Frustrating spins 1/2 on a Möbius ladder with 5 rungs

All 10 sites have spin s = 1/2. H = Σ J Sᵢ·Sⱼ over 15 bonds:
J = 1 on 1–2, 2–3, 3–4, 4–5, 6–7, 7–8, 8–9, 9–10
J = −1 on 1–6, 2–7, 3–8, 4–9, 5–10
J = x on 1–10, 5–6
As x rises from 0, bound the first point x* at which the ground state's total spin changes.

Bounds are rounded outwards (lower ones down, upper ones up), and the intercepts and slopes of the states' lines are rounded up. Percentages come from the printed bounds.

Write H = A + xB. For x ≤ 0, Lieb–Mattis applies to the sublattices {1,3,5,6,8,10} and {2,4,7,9}, of spins 6×1/2 = 3 and 4×1/2 = 2, so S = 1. Let E be the lowest energy with S = 1, and F that of the other 5 sectors. Certified diagonalization (<0.1 s) gives, at x = 0:
S | multiplets | energy ≥ | slope ⟨B⟩ ≤
0 | 42 | −4.149 | −0.566
1 | 90 | −4.607 | 0.310
2 | 75 | −3.718 | 0.427
3 | 35 | −2.589 | 0.490
4 | 9 | −1.060 | 0.501
The one sector left out has energy ≥ 0.749.

Split B into solvable pieces:
  S₁·S₁₀ ≥ −(1/2)×(1/2 + 1) = −0.75; likewise S₅·S₆
So B ≥ −2×0.75 = −1.5. By Weyl, F ≥ −4.149 − 1.5x while E's state at x = 0 gives E ≤ −4.606 + 0.31x, so x* ≥ 0.457/1.81 ≥ 0.252.

E and F are concave, so they lie above their chords and below their states' lines ⟨A⟩ + x⟨B⟩. The spin holds while one of E's lines is under F's chords, and has changed once one of F's lines is under E's chords. A coarse scan first finds the spin changed at x = 1, so start there.
x = 1: E ≥ −4.513 with line −3.784 − 0.728x, and F ≥ −4.789 (S = 0) with line −4.055 − 0.733x.
  −4.606 + 0.31x minus F's chord is −0.457 at 0 and 0.493 at 1, so x* ≥ 1×0.457/0.95 ≥ 0.48.
  −4.055 − 0.733x minus E's chord is 0.552 at 0 and −0.275 at 1, so x* ≤ 1×0.552/0.827 ≤ 0.67.
x = 0.6: E ≥ −4.47 with line −4.538 + 0.115x, and F ≥ −4.513 (S = 0) with line −4.121 − 0.652x.
  −4.538 + 0.115x minus F's chord is −0.389 at 0 and 0.044 at 0.6, so x* ≥ 0.6×0.389/0.433 ≥ 0.539.
  −4.121 − 0.652x minus E's chord is 0.486 at 0 and −0.0422 at 0.6, so x* ≤ 0.6×0.486/0.5282 ≤ 0.553.
x = 0.545: E ≥ −4.4769 with line −4.5542 + 0.1421x, and F ≥ −4.4769 (S = 0) with line −4.1263 − 0.6431x.
  −4.5542 + 0.1421x minus F's chord is −0.4052 at 0 and 0.0001445 at 0.545, so x* ≥ 0.545×0.4052/0.4053445 ≥ 0.5448.
  −4.1263 − 0.6431x minus E's chord is 0.0001105 at 0.545 and −0.04216 at 0.6, so x* ≤ 0.545 + 0.055×0.0001105/0.0422705 ≤ 0.5452.

So 0.5448 ≤ x* ≤ 0.5452. The width is 0.073% of the lower end, and Weyl's bound reached 46% of that end. To first order in x, S = 0 would cross at (−4.149 + 4.607)/(0.31 + 0.566) ≈ 0.523. Classical spins start to cant near 0.250. Further diagonalization finds a ground state with S = 0 at x = 0.547, 1 and 1.5; S = 1 at x = 2, 3, 5 and 10.